The hyperfine ground state of a colour centre with 4 nuclei

A spin 1, S₁, has H = Σ A S₁·I (model values, MHz) with 1 × ²⁹Si (I = 1/2, A = 60), 1 × ¹³C (I = 1/2, A = 10) and 2 × ¹³C (I = 1/2, A = −8). Bound the lowest energy E₀.

Bounds are rounded outwards (lower ones down, upper ones up), term by term in the sums for δ. Errors come from the printed bounds.

E₀ is at least the sum of the minima of H's parts, and for spins a ≤ b a dot product lies between −a(b+1) and ab. Nucleus by nucleus, E₀ ≥ −60×(1/2)×(1 + 1) − 10×(1/2)×(1 + 1) − 2×8×1×(1/2) = −78.

Call the groups' total spins S₂ to S₄. A star of bonds has no sign problem, so by Perron–Frobenius the ground state has each at its largest size, K = 1/2 for S₂, 1/2 for S₃ and 2×1/2 = 1 for S₄. Lieb–Mattis gives its total spin, S = |1/2 + 1/2 − 1 − 1| = 1. The collinear state gives E₀ ≤ −1×(60×1/2 + 10×1/2 + 8×1) = −43, and group by group E₀ ≥ −60×(1/2)×(1 + 1) − 10×(1/2)×(1 + 1) − 8×1×1 = −78.

Slice the couplings into nested layers, each with one coupling to a sum of spins S(…):
  50 S₁·S₂ ≥ −50×(1/2)×(1 + 1) = −50
  10 S₁·S(2,3) ≥ −10×1×(1 + 1) = −20
  −8 S₁·S₄ ≥ −8×1×1 = −8
So E₀ ≥ −78.

The negative couplings give at least −8, and the positive ones can be treated another way. Split S₁ into 2 spins 1/2, and minimize each alone. For spin 1/2 and A > 0 the ground state has every group up and the central spin down, mixed with single flip-flops. Its energy is −ΣAK/2 − δ, where the secular equation reads δ = Σ A²K/(2ΣAK + 2δ − A). Here 2ΣAK = 70 and A²K = 60²×1/2 = 1800, 10²×1/2 = 50. The right side falls with δ, so upper and lower bounds alternate, starting from half the largest A:
  δ ≤ 30 gives δ ≥ 1800/70 + 50/120 ≥ 25.71 + 0.41 = 26.12
  δ ≥ 26.12 gives δ ≤ 1800/62.24 + 50/112.24 ≤ 28.93 + 0.45 = 29.38
  δ ≤ 29.38 gives δ ≥ 1800/68.76 + 50/118.76 ≥ 26.178 + 0.421 = 26.599
  δ ≥ 26.599 gives δ ≤ 1800/63.198 + 50/113.198 ≤ 28.482 + 0.442 = 28.924
So E₀ ≥ −8 − 2×(70/4 + 28.924) = −100.848. That does not improve on the layers.

From above, couple spins of sizes a and b to c (a ⊗ b → c), step by step. In a coupled state Sᵢ acts as gᵢS(X) (projection theorem), with g = 1 at first. Joining X to Y adds the energy G times the product S(X)·S(Y), where G = Σ A gᵢgⱼ over the bonds between them:
  S₁ with S₂, 1 ⊗ 1/2 → 1/2: product (0.75 − 2 − 0.75)/2 = −1, G = 60, energy −60; g scales by (2 − 1)/0.75 = 4/3 and −1/3.
  S(1,2) with S₄, 1/2 ⊗ 1 → 3/2: product (3.75 − 0.75 − 2)/2 = 0.5, G = −8×(4/3) = −32/3, energy −16/3; g scales by (0.75 + 0.5)/3.75 = 1/3 and 2/3.
  S(1,2,4) with S₃, 3/2 ⊗ 1/2 → 1: product (2 − 3.75 − 0.75)/2 = −1.25, G = 10×(4/9) = 40/9, energy −50/9.
So E₀ ≤ −60 − 16/3 − 50/9 = −638/9, with S = 1.

Diagonalizing 8 states certifies −73.209 ≤ E₀ ≤ −73.208 MHz. Measured from the upper end, and relative to the 30.208 that it gains below the collinear state, the errors are 16% for nuclei, 16% for groups, 16% for layers, 91% for δ and 7.7% for the coupled state. At total Sᶻ = 1, ⟨Sᶻ⟩ ≈ 0.390 for S₁, −0.127 for S₂, −0.200 for S₃ and 0.937 for S₄.